Closed-walk bounds for the Γ-matrix Kitaev model on a bond-depleted simple cubic lattice, K = (1, 1, 1, 1)

Spins 3/2, each with five anticommuting Hermitian matrices Γ that square to 1, sit on an infinite simple cubic lattice with 1/6 of its bonds removed. Its 3D cell has four sites (A1 to A4), and A4(0,0,−1) is A4 shifted by (0,0,−1) cells. Each cell's ten bonds form four symmetry classes:
class 1, K₁ = 1: A1–A4, A1–A4(0,0,−1), A2–A3, A2–A3(0,0,1) (making chains)
class 2, K₂ = 1: A1–A2, A3–A4(1,1,0) (making dimers)
class 3, K₃ = 1: A1–A4(0,1,0), A2–A3(0,−1,0) (making dimers)
class 4, K₄ = 1: A1–A2(0,−1,−1), A3–A4(1,0,0) (making dimers)
A site uses a different Γ for each of its bonds in H = Σ K ΓᵢΓⱼ. Bound the ground-state energy per site, e, without assuming a flux sector.

Bounds are rounded outwards (lower ones down, upper ones up). Gaps come from the printed bounds.

Kitaev's mapping turns H into free Majorana fermions with conserved bond signs uᵢⱼ = −uⱼᵢ = ±1. For the best signs, e = −⟨|ε|⟩/2, averaged over the eigenvalues ε of Mᵢⱼ = iKuᵢⱼ. Row sums show |ε| ≤ 5. The moments μₙ = ⟨εⁿ⟩ count closed walks, and odd loops cancel against their reverses. Let w₁ be the mean product of iu around these loops, from −1 (π flux) to 1:
w₁: A1–A4–A3(−1,0,0)–A4(0,1,0), four squares a cell
With ΣK² = 5 at A1,
  μ₂ = 5
  μ₄ = 45 + 8w₁
  μ₆ = 485 + 192w₁ + 72v
where −1 ≤ v ≤ 1 averages the 24 further loops a cell that 6 steps can trace.

Cauchy–Schwarz gives e ≥ −√μ₂/2 ≥ −1.1181. An even polynomial that touches t = |ε| from above at 2 and 3 uses more:
  1116 + 583t² − 32t⁴ + t⁶ − 1500t = (t − 2)²(t − 3)²(31 + 10t + t²) ≥ 0.
Averaging gives 1500⟨|ε|⟩ ≤ 3076 − 64w₁ + 72v, which is at most 3212, at w₁ = −1 and v = 1. So e ≥ −803/750 > −1.0707.

For a trial sector, take u = 1 along each bond as listed, but −1 on A1–A4(0,0,−1), A2–A3(0,0,1), A1–A2, A3–A4(1,0,0) and A3(0,1,0)–A4(1,1,0), repeated by (1,−1,0), (0,2,1) and (0,0,1). Then w₁ = −1, and this sector has μ₄ = 37 and μ₆ = 329. Hölder's inequality gives e ≤ −√(μ₂³/μ₄)/2 ≤ −0.9190, and polynomials under |ε| of degree 8 and 32 give −1.0159 and −1.0437. An uncertified band sum is −1.0444.

Any even polynomial above |ε| on [0, 5] bounds e from below once every loop is given its worst flux. A linear program picks one of each degree, and Sturm's theorem checks it. The last two columns describe the uncertified optimum, and like the gap they use the loop relations.
degree | loop types | e ≥ | with loop relations | relative gap to −1.0437 | touches at t | w₁
2 | 0 | −1.1181 | −1.1181 | 7.1% | 2.2 | –
4 | 1 | −1.0911 | −1.0911 | 4.5% | 2.1, 5.0 | −1
6 | 11 | −1.0679 | −1.0541 | 1.0% | 1.5, 3.1 | −1
8 | 51 | −1.0679 | −1.0524 | 0.83% | 1.5, 3.0, 5.0 | −1
10 | 429 | −1.0679 | −1.0482 | 0.43% | 1.4, 2.6, 3.4 | −0.98
The 14004 loop relations at degree 10 are among the linear inequalities that follow when two loops' signs fix that of a third.

The best lower bound is the table's entry for degree 10 with loop relations, from a separate polynomial that isn't printed. So −1.0482 ≤ e ≤ −1.0437. At degree 10 with the loop relations, w₁ ≥ −0.8 would force e ≥ −1.0436, so over 90% of those squares have π flux.